Two electrons in a hard sphere of radius 2

In atomic units two electrons have H = −½∇₁² − ½∇₂² + 1/r₁₂, in the continuum ball r < 2, with ψ = 0 at its wall. Enclose E, the second ¹S level.

Bounds are rounded outwards (lower ones, floors and orbital energies down, and upper ones and Ritz values up). Gaps and differences come from the printed numbers.

Inside the ball 1/r₁₂ ≥ 0.25, which leaves independent electrons. Their orbitals, bounded by local energies and named as in hydrogen, put floors under the first levels. The last column is an estimate from above, from the largest basis below.
level | orbitals | their energies | floor | Ritz value
1 | 1s 1s | 1.233, 1.233 | 2.716 | 3.300
2 | 2p 2p | 2.523, 2.523 | 5.296 | 5.949
3 | 1s 2s | 1.233, 4.934 | 6.417 | 7.142
4 | 3d 3d | 4.152, 4.152 | 8.554 | 9.212
5 | 2s 2s | 4.934, 4.934 | 10.118 | 10.781
Given a floor ρ under level 3, Temple's inequality is E ≥ ⟨H⟩ − variance/(ρ − ⟨H⟩) for ⟨H⟩ < ρ. Lehmann's method optimizes it, and can use any later floor that exceeds the previous level's Ritz value, as at levels 3, 4 and 5.

Let x₁, x₂ and x₁₂ be the distances in units of the radius. Trial functions are (1 − x₁)(1 − x₂) times a polynomial Q in them.

All Q up to a given degree, with gaps relative to ⟨1/r₁₂⟩ ≈ 0.861:
degree | functions | level whose floor is used | Lehmann lower | Ritz upper | relative gap | seconds, given the integrals
1 | 3 | 4 | −1.2 | 6.80 | 9.3 | 0.007
2 | 7 | 4 | 3.2 | 6.09 | 3.4 | 0.01
3 | 13 | 4 | 5.84 | 5.966 | 0.15 | 0.01
4 | 22 | 5 | 5.9405 | 5.9495 | 0.010 | 0.01
5 | 34 | 5 | 5.9474 | 5.948532 | 0.0013 | 0.02
7 | 70 | 5 | 5.9484250 | 5.94843264 | 8.9e-6 | 0.02
9 | 125 | 5 | 5.94843184 | 5.94843233 | 5.7e-7 | 0.03
11 | 203 | 5 | 5.948432217 | 5.948432313 | 1.1e-7 | 0.06
The first of these printed bounds to beat the floor 5.296 is at degree 3.

At degree 5, keeping only some powers of x₁₂, with the best Ritz value standing for E:
powers | functions | Lehmann | Ritz | E − Lehmann | Ritz − E
0 only | 12 | no bound | 7.179 | – | 1.2
0, 2, 4 | 20 | 5.85 | 5.963 | 0.098 | 0.015
0, 1 | 21 | 3.7 | 6.37 | 2.2 | 0.42

The best function's kinetic energy is 5.087 (uncertified). As the radius varies:
radius | lower | upper
1.2 | 15.54987 | 15.54988
1.6 | 9.02297 | 9.02298
2 | 5.94843 | 5.94844
2.4 | 4.24950 | 4.24951